Onsager's bound for 31 ions in a round harmonic trap

31 classical point ions move in three dimensions: 8 of kind A (charge q = 3, stiffness s = 1), 8 of kind B (charge q = 1, stiffness s = 3) and 15 of kind C (charge q = 1, stiffness s = 6). A pair at distance r has the energy qq′/r, and the trap gives each particle qsρ²/2, where ρ is its distance from the centre. Enclose the lowest energy E₀.

Bounds are rounded outwards (lower ones down, upper ones up). Percentage gaps come from the printed bounds.

Onsager's idea is to smear each charge over a ball of radius a. By Newton's theorem that can only lower the repulsions, and it adds the self-energy 3q²/(5a). The result is a charged fluid, whose energy is convex in its density, so it can't lie below the fluid's equilibrium.

The fluid. A layer that encloses the charge y balances at ρ³ = y/s, and adds (3/2)(sy²)^(1/3) per unit charge, whose integral is 0.9(sy⁵)^(1/3). Stiffer kinds lie inside, with empty gaps between them.
kind | y | ρ | energy
C | 0 to 15 | 0 to 1.357 | 149.20
B | 15 to 23 | 1.71 to 1.972 | 123.03
A | 23 to 47 | 2.844 to 3.609 | 383.49
The total is 655.72.

Smearing also raises a particle's trap energy by (3/10)qsa². The two costs are least at a³ = q/s, when the ball has the fluid's density, and then total 0.9q²/a. The table uses the unrounded a.
kind | a | cost each | cost in all
A | 1.4422 | 5.61623 | 44.93
B | 0.6934 | 1.29802 | 10.38
C | 0.5503 | 1.63541 | 24.53
Subtracting 79.84 gives E₀ ≥ 575.8.

The best of 300 numerical descents gives 575.8 ≤ E₀ ≤ 590.3. Its particles lie at these ρ:
kind | fluid | crystal | 2a | median distance to the nearest particle of any kind
A | 2.84–3.61 | 8 at 3.08–3.09 | 2.88 | 2.17
B | 1.71–1.97 | 8 at 1.81–1.83 | 1.39 | 1.13
C | 0.00–1.36 | 1 at 0.00, 14 at 0.95–1.03 | 1.10 | 0.92

Overlapping balls account for 0.3% of the gap (uncertified, from unrounded values): 12 BC pairs within 1.24, the closest at 1.10 (under 0.1%) and 42 CC pairs within 1.10, the closest at 0.92 (0.3%). The rest is the smeared crystal's energy above the fluid's. Relative to the correlation energy, 65.42, by which the crystal undercuts the 655.72 of the fluid, the gap is 22%. Other shapes, each at its best size, do no better:
smearing | lower bound | gap
hollow spheres | 571.8 | 28%
Gaussian clouds | 573.1 | 26%
balls of one radius, 0.883 | 558.8 | 48%

By the virial theorem the trap holds a third of E₀, so in any ground state its energy is between 191.9 and 196.8.